A sum of squares for the transverse-field Ising model on a graph of five sites and five bonds

Each site has a spin ½ with Pauli matrices X, Y, Z, and a string is a product of these. Enclose the lowest eigenvalue E₀ of
  (a) H = Z₁Z₂ + Z₁Z₃ + Z₂Z₃ + Z₃Z₄ + 3Z₄Z₅ − 2X₁ − 2X₂ − 5X₃ − 2X₄ − X₅
  (b) H = −3Z₁Z₂ − 3Z₁Z₃ − 3Z₂Z₃ − 3Z₃Z₄ − 3Z₄Z₅ − 5X₁ − 5X₂ − 5X₃ − 5X₄ − 5X₅

Bounds are rounded outwards (lower ones down, upper ones up). Unless stated otherwise, percentages come from the rounded numbers as printed.

(a) Giving each term its own lowest eigenvalue, E₀ ≥ −19. The aim is to write the energy as a constant plus squares A†A, whose means cannot be negative. H is unchanged by the site permutation (1 2). Average the ground state over the group that this generates, and write ≃ between operators that then have equal means. Then H ≃ Z₁Z₂ + 2Z₁Z₃ + Z₃Z₄ + 3Z₄Z₅ − 4X₁ − 5X₃ − 2X₄ − X₅. In A†A, two strings with real coefficients leave a cross term only if they commute, and a relative factor i reverses that. Take
  A₁ = 1 + 5Z₃Z₄ − 5iY₃Z₄ + Z₁Z₄ + Z₂Z₄
    A₁†A₁ = 53 + 10Z₃Z₄ + 2Z₁Z₄ + 2Z₂Z₄ − 50X₃ + 10Z₁Z₃ + 10Z₂Z₃ + 2Z₁Z₂ ≃ 53 + 10Z₃Z₄ + 4Z₁Z₄ − 50X₃ + 20Z₁Z₃ + 2Z₁Z₂
  A₂ = 12 + 3Z₁Z₂ − 12X₁ − Z₁Z₄
    A₂² = 298 + 72Z₁Z₂ − 288X₁ − 24Z₁Z₄ − 6Z₂Z₄ ≃ 298 + 72Z₁Z₂ − 288X₁ − 30Z₁Z₄
  A₃ = 9 + 6Z₄Z₅ − 4X₄ − 2X₅
    A₃² = 137 + 108Z₄Z₅ − 72X₄ − 36X₅ + 16X₄X₅
Let W = 18A₁†A₁ + 2A₂² + 5A₃², and compare it with the energy term by term:
operator | coefficient in W | in 180H
Z₁Z₂ | 18·2 + 2·72 = 180 | 180
Z₁Z₃ | 18·20 = 360 | 360
Z₃Z₄ | 18·10 = 180 | 180
Z₄Z₅ | 5·108 = 540 | 540
X₁ | 2·(−288) = −576 | −720
X₃ | 18·(−50) = −900 | −900
X₄ | 5·(−72) = −360 | −360
X₅ | 5·(−36) = −180 | −180
Z₁Z₄ | 18·4 + 2·(−30) = 12 | 0
X₄X₅ | 5·16 = 80 | 0
1 | 18·53 + 2·298 + 5·137 = 2235 | 0
So 180H ≃ W − 2235 − 144X₁ − 12Z₁Z₄ − 80X₄X₅. As ⟨W⟩ ≥ 0 and no string's mean exceeds 1 in size, E₀ ≥ (−2235 − 144 − 12 − 80)/180 = −2471/180 ≥ −13.7278.

For an upper bound, take these blocks side by side (unnormalized, with Z = 1 on ↑):
  3|↑↑↑⟩ + 4|↑↑↓⟩ + 4|↑↓↑⟩ + 4|↑↓↓⟩ + 4|↓↑↑⟩ + 4|↓↑↓⟩ + 4|↓↓↑⟩ + 3|↓↓↓⟩ on sites 1, 2 and 3, with ⟨X₁⟩ = ⟨X₂⟩ = ⟨X₃⟩ = 56/57, ⟨Z₃⟩ = 0, ⟨Z₁Z₂⟩ = ⟨Z₁Z₃⟩ = ⟨Z₂Z₃⟩ = −7/57
  2|↑↑⟩ + 5|↑↓⟩ + 5|↓↑⟩ + 2|↓↓⟩ on sites 4 and 5, with ⟨X₄⟩ = ⟨X₅⟩ = 20/29, ⟨Z₄⟩ = 0, ⟨Z₄Z₅⟩ = −21/29
A term's mean is the product of its parts' means in the blocks. This gives ⟨H⟩ = −7/57 − 7/57 − 7/57 + 3·(−21/29) − 2·(56/57) − 2·(56/57) − 5·(56/57) − 2·(20/29) − 20/29 = −7412/551 ≤ −13.4519.

Hence −13.7278 ≤ E₀ ≤ −13.4519, a gap of 2.1% of the trial energy's depth below the spectrum's mean (at 0). Numerically (uncertified) E₀ ≈ −13.5516, so the lower bound has 64% of the slack. Of the unrounded lower bound's slack in the ground state, in shares rounded to add up, the squares in turn hold 20%, 18%, 8%, and the leftover terms 54%.

(b) Term by term, E₀ ≥ −40. Average as before. Then H ≃ −3Z₁Z₂ − 6Z₁Z₃ − 3Z₃Z₄ − 3Z₄Z₅ − 10X₁ − 5X₃ − 5X₄ − 5X₅. Take
  A₁ = 8 − 2Z₁Z₂ − 4Z₂Z₃ − 7X₂ + iZ₂Y₃
    A₁†A₁ = 134 − 32Z₁Z₂ − 64Z₂Z₃ − 112X₂ + 16Z₁Z₃ − 8X₃ − 14Y₂Y₃ ≃ 134 − 32Z₁Z₂ − 48Z₁Z₃ − 112X₁ − 8X₃ − 14Y₁Y₃
  A₂ = 7 − 8X₃ − 2iY₁Z₃ − 3iZ₂Y₃
    A₂†A₂ = 126 − 112X₃ + 32Y₁Y₃ − 48Z₂Z₃ ≃ 126 − 112X₃ + 32Y₁Y₃ − 48Z₁Z₃
  A₃ = 7 − 8X₄ − 5iZ₃Y₄ − 2iZ₄Y₅
    A₃†A₃ = 142 − 112X₄ − 80Z₃Z₄ + 32Y₄Y₅
  A₄ = 5Z₄ − 8Z₅ − 2iY₄ + 8iY₅
    A₄†A₄ = 157 − 80Z₄Z₅ − 20X₄ − 128X₅ − 32Y₄Y₅
Let W = 7A₁†A₁ + 3A₂†A₂ + 3A₃†A₃ + 3A₄†A₄:
operator | in W | in 80H
Z₁Z₂ | 7·(−32) = −224 | −240
Z₁Z₃ | 7·(−48) + 3·(−48) = −480 | −480
Z₃Z₄ | 3·(−80) = −240 | −240
Z₄Z₅ | 3·(−80) = −240 | −240
X₁ | 7·(−112) = −784 | −800
X₃ | 7·(−8) + 3·(−112) = −392 | −400
X₄ | 3·(−112) + 3·(−20) = −396 | −400
X₅ | 3·(−128) = −384 | −400
Y₁Y₃ | 7·(−14) + 3·32 = −2 | 0
Y₄Y₅ | 3·32 + 3·(−32) = 0 | 0
1 | 7·134 + 3·126 + 3·142 + 3·157 = 2213 | 0
So 80H ≃ W − 2213 − 16Z₁Z₂ − 16X₁ − 8X₃ − 4X₄ − 16X₅ + 2Y₁Y₃. Thus E₀ ≥ (−2213 − 16 − 16 − 8 − 4 − 16 − 2)/80 = −455/16 = −28.4375.

For an upper bound, take these blocks side by side:
  2|↑↑↑⟩ + |↑↑↓⟩ + |↑↓↑⟩ + |↑↓↓⟩ + |↓↑↑⟩ + |↓↑↓⟩ + |↓↓↑⟩ + 2|↓↓↓⟩ on sites 1, 2 and 3, with ⟨X₁⟩ = ⟨X₂⟩ = ⟨X₃⟩ = 6/7, ⟨Z₃⟩ = 0, ⟨Z₁Z₂⟩ = ⟨Z₁Z₃⟩ = ⟨Z₂Z₃⟩ = 3/7
  4|↑↑⟩ + 3|↑↓⟩ + 3|↓↑⟩ + 4|↓↓⟩ on sites 4 and 5, with ⟨X₄⟩ = ⟨X₅⟩ = 24/25, ⟨Z₄⟩ = 0, ⟨Z₄Z₅⟩ = 7/25
This gives ⟨H⟩ = −3·(3/7) − 3·(3/7) − 3·(3/7) − 3·(7/25) − 5·(6/7) − 5·(6/7) − 5·(6/7) − 5·(24/25) − 5·(24/25) = −4752/175 ≤ −27.1542.

Hence −28.4375 ≤ E₀ ≤ −27.1542, a gap of 4.7% of the trial energy's depth below the spectrum's mean (at 0). Numerically E₀ ≈ −27.6844, so the lower bound has 59% of the slack. The squares hold 10%, 28%, 28%, 8%, and the leftover terms 26%.